Hydrogen in a lens-shaped cavity and an electric field

Hard paraboloids keep an electron to r + z < 2 and r − z < 12, with H = −½∇² − 1/r − 0.05z, in atomic units. Enclose E, the lowest level with L_z = 2, in the 3D continuum.

Bounds are rounded outwards (lower ones down, upper ones up), as are the least and greatest ratios before they are added. Gaps come from the printed numbers.

The cavity runs from z = −6 to 1, so the free atom gives E ≥ −1/18 − 0.05.

With ξ = r + z, η = r − z and ψ = (x + iy)² f(ξ)g(η), r(H − ε)ψ/ψ = α(ξ) + β(η) − 1, where
  αf = −ξf″ − 3f′ + (−0.0125ξ² − ½εξ)f,
  βg = −ηg″ − 3g′ + (0.0125η² − ½εη)g.
For positive f and g that vanish at the wall, min α + min β ≥ 1 proves E ≥ ε, and max α + max β ≤ 1 proves E ≤ ε, since (H − ε)ψ/ψ then has one sign (Barta). Put ξ = 2t in f and η = 12t in g, with derivatives in t from now on. When a quotient's numerator and denominator are expanded in t^j(1 − t)^(n − j), it is a weighted mean of the ratios of their coefficients.

At ε = 0.8:
  αf = −½t f″ − 1.5f′ − (0.8t + 0.05t²)f, and a finite α needs f″(1) = −3f′(1),
  f = (1 − t)(13 − 12t + 3t²) = 13 − 25t + 15t² − 3t³,
  α = (37.5 − 32.9t + 8.95t² − 1.8t³ − 0.15t⁴)/(13 − 12t + 3t²),
  with ratios 37.5/13 ≈ 2.885, 117.1/40 ≈ 2.928, 135.25/45 ≈ 3.006, 67.4/22 ≈ 3.064, 11.6/4 ≈ 2.900.
  βg = −(1/12)t g″ − 0.25g′ − (4.8t − 1.8t²)g, and a finite β needs g″(1) = −3g′(1),
  g = (1 − t)(1 + 5t − 4t²) = 1 + 4t − 9t² + 4t³,
  β = (−1 + 0.2t − 22.2t² + 28.2t³ − 7.2t⁴)/(1 + 5t − 4t²),
  with ratios −1/1 ≈ −1.000, −3.8/9 ≈ −0.422, −27.6/17 ≈ −1.624, −19.6/11 ≈ −1.782, −2/2 ≈ −1.000.
Since 2.88 − 1.79 > 1, E ≥ 0.8.

At ε = 1.1:
  αf = −½t f″ − 1.5f′ − (1.1t + 0.05t²)f,
  f = (1 − t)(7 − 7t + 2t²) = 7 − 14t + 9t² − 2t³,
  α = (21 − 22.7t + 7.35t² − 1.85t³ − 0.1t⁴)/(7 − 7t + 2t²),
  with ratios 21/7 ≈ 3.000, 61.3/21 ≈ 2.919, 65.25/23 ≈ 2.837, 28.75/11 ≈ 2.614, 3.7/2 ≈ 1.850.
  βg = −(1/12)t g″ − 0.25g′ − (6.6t − 1.8t²)g,
  g = (1 − t)(1 + 10t + 31t² + 22t³ − 91t⁴ + 41t⁵) = 1 + 9t + 21t² − 9t³ − 113t⁴ + 132t⁵ − 41t⁶,
  β = (−2.25 − 22.85t − 69.2t² + 34.4t³ − 253.4t⁴ + 640.2t⁵ − 434.4t⁶ + 73.8t⁷)/(1 + 10t + 31t² + 22t³ − 91t⁴ + 41t⁵),
  with ratios −2.25/1 ≈ −2.250, −38.6/17 ≈ −2.271, −253.55/112 ≈ −2.264, −733.1/362 ≈ −2.025, −1343.55/542 ≈ −2.479, −995.6/381 ≈ −2.613, −275.45/119 ≈ −2.315, −33.7/14 ≈ −2.407.
Since 3.00 − 2.02 < 1, E ≤ 1.1.

Polynomials fitted to flatten α and β do better, and are checked exactly. Numerical solutions guide the fits and each ε. The ranges are taken at ε ≈ E, and gaps are relative to the rise 1.01 above the free level. Degrees 2 and 3 gave no enclosure.
degree | range of α | range of β | lower | upper | relative gap | seconds
4 | 0.022 | 1.1 | 0.87 | 1.29 | 0.42 | 0.2
6 | 5.4e-5 | 0.094 | 0.947 | 0.972 | 0.025 | 0.1
8 | 8.9e-8 | 0.0055 | 0.9579 | 0.9594 | 0.0015 | 0.2
11 | 4.0e-12 | 2.4e-5 | 0.9585855 | 0.9585919 | 6.3e-6 | 0.2
15 | 1.0e-14 | 1.2e-8 | 0.9585886989 | 0.9585887020 | 3.1e-9 | 0.2
α and β approach the separation constants 2.889 and −1.889 (uncertified).

Varying the limit on r + z:
limit on r + z | lower | upper
1.4 | 1.342562 | 1.342563
1.8 | 1.061250 | 1.061251
2 | 0.958588 | 0.958589
2.8 | 0.679356 | 0.679357